Local-energy lower bounds in the S sector of (π⁻, μ⁻, μ⁺)

Particle 1 is a pion of mass 1.321, 2 is a muon of mass 1, and 3 is an antimuon of mass 1, idealized as nonrelativistic point charges in continuous space. With ħ, e and the muon's mass set to 1,
H = p₁²/2.642 + p₂²/2 + p₃²/2 − 1/r₁ − 1/r₂ + 1/r₁₂,
where r₁ and r₂ are measured from particle 3 and p₃ = −p₁ − p₂.
The S sector has L = 0 and even parity. Its continuum starts at E∞ = −0.28457561…, the 1s energy of (π⁻, μ⁺), whose reduced mass is about 0.5692. Bound the bottom E₁ of its spectrum from below without knowing any higher level, with gaps relative to |E∞|.

Bounds and the final range are rounded outwards (lower ends down, upper ends up). Gaps come from the printed numbers.

Barta's inequality. Take φ = exp(−S), which needn't be normalizable. Writing ψ = φf gives ⟨H⟩ = ∫ |φ|² Σᵢ|∇ᵢf|²/(2mᵢ) + ⟨Hφ/φ⟩, so E₁ is at least the infimum of the local energy Hφ/φ = V + Σᵢ(ΔᵢS − |∇ᵢS|²)/(2mᵢ). The poles of the potential V cancel if S's slope in each distance is exactly that pair's reduced mass times its attraction, here (1321/2321) × 1, 0.5 × 1 and −(1321/2321) × 1. That gives S₀ ≈ 0.569151r₁ + 0.5r₂ − 0.569151r₁₂ and, with θᵢ the angle at particle i,
Hφ/φ ≈ −0.819 + 0.245 cos θ₁ + 0.285 cos θ₂ − 0.285 cos θ₃.
This is least on a straight line, since a stationary triangle would need all three cosines' coefficients to share a strict sign. With particle 1, 2 or 3 in the middle it is −1.064, −1.144 or −0.004, so E₁ ≥ −1.144. Dropping the repulsion and p₃² gives −1.1605, which is worse. From above, 126 Hylleraas terms give E₁ ≤ −0.28629.

Cubic corrections. Take S = S₀ + P/(ℓ² + r₁² + r₂²) with ℓ = 4, where the cubic P leaves those slopes unchanged wherever two particles meet. Hφ/φ is concave in P, so the best P solves a convex problem. Its terms were dropped one at a time, always the one least missed on a sample of triangles. The table admits them in the reverse order, and gives the best bound so far:
term added | E₁ ≥ | gap/|E∞|
r₁₂² | −1.144 | 3.0
r₁(r₂² − r₁₂²) | −1.066 | 2.7
r₂(r₁² − r₁₂²) | −0.824 | 1.9
r₂³ | −0.814 | 1.9
r₁³ | −0.734 | 1.6
r₁₂³ | −0.72 | 1.5
[r₁r₂(r₁ + r₂ − r₁₂) + r₁₂(r₁² + r₂²)/2] | −0.574 | 1.0
r₁² | −0.571 | 1.0
r₂² | −0.537 | 0.88
r₁₂(r₁² − r₂²) | −0.537 | 0.88
With all the terms, ℓ = 0.7 gives −0.714, ℓ = 2 gives −0.606, ℓ = 9 gives −0.624 and ℓ = 20 gives −0.829.

Certificates. Clearing denominators turns Hφ/φ − E into a polynomial of degree 11, and its Bernstein coefficients are checked to be nonnegative on boxes of size and shape that cover all triangles, however large. With P's coefficients rounded, which can cost a little,
P = 1.8r₁₂² − 0.25r₁(r₂² − r₁₂²) − 0.17r₂(r₁² − r₁₂²) proves E₁ ≥ −0.834;
P = 1.9r₁₂² − 0.52r₁³ − 0.53r₂³ − 0.46r₁₂³ − 0.67r₁(r₂² − r₁₂²) − 0.66r₂(r₁² − r₁₂²) + 0.76[r₁r₂(r₁ + r₂ − r₁₂) + r₁₂(r₁² + r₂²)/2] proves E₁ ≥ −0.588;
P = 1.2r₁² + 1.1r₂² + 1.6r₁₂² − 0.54r₁³ − 0.54r₂³ − 0.36r₁₂³ − 0.54r₁(r₂² − r₁₂²) − 0.53r₂(r₁² − r₁₂²) + 0.6[r₁r₂(r₁ + r₂ − r₁₂) + r₁₂(r₁² + r₂²)/2] proves E₁ ≥ −0.55. On a few triangles, the local energy of S₀ compares as follows with that for the last P, whose three parts use the unrounded slopes:
r₁, r₂, r₁₂ | Hφ/φ for S₀ | S's three slopes | V | terms linear in S | quadratic term | Hφ/φ
1, 2, 1 | −1.06 | 0.609, 0.431, −0.302 | −0.50 | 0.98 | −0.86 | −0.38
1, 5, 4 | −1.06 | 0.577, 0.0439, 0.0461 | −0.9500 | 0.9663 | −0.3037 | −0.2874
1, 5, 6 | −0.005 | 0.663, 0.123, −0.0120 | −1.033 | 1.157 | −0.312 | −0.188
2, 1, 1 | −1.14 | 0.518, 0.528, −0.301 | −0.50 | 1.00 | −0.91 | −0.41
2, 3, 4 | −0.33 | 0.564, 0.319, 0.0233 | −0.58 | 0.46 | −0.35 | −0.47
3, 4, 5 | −0.44 | 0.443, 0.174, 0.0821 | −0.38 | 0.13 | −0.24 | −0.49
5, 2, 4 | −0.87 | 0.123, 0.467, 0.0597 | −0.450 | 0.443 | −0.268 | −0.275
6, 8, 10 | −0.44 | 0.355, 0.00478, 0.0757 | −0.19 | −0.03 | −0.13 | −0.35

What holds the cubic bound down at ℓ = 4. The dual optimum (uncertified) is a distribution over the triangles where Hφ/φ is least. Each row merges nearby triangles and shows the heaviest:
weight | r₁, r₂, r₁₂
48% | 3.10, 3.50, 5.42
24% | infinitely large, as 1.00 : 1.00 : ≈ 0 (flat)
13% | 1.49, 1.49, ≈ 0 (flat)
6% | ≈ 0, 3.45, 3.45 (flat)
6% | 3.07, ≈ 0, 3.07 (flat)
2% | infinitely large, as 1.00 : ≈ 0 : 1.00 (flat)
1% | all others

Higher degrees. Take S = S₀ + P/(ℓ² + r₁² + r₂²)ⁿ, with P of degree 2n + 1 and ℓ from a coarse scan:
n | coefficients | ℓ | E₁ ≥ | gap/|E∞| | seconds
1 | 10 | 4 | −0.537 | 0.88 | 0.6
2 | 40 | 4 | −0.3251 | 0.14 | 4
3 | 98 | 4 | −0.29286 | 0.023 | 30
So −0.29286 ≤ E₁ ≤ −0.28629. The binding energy lies between 0.00171 and 0.00829.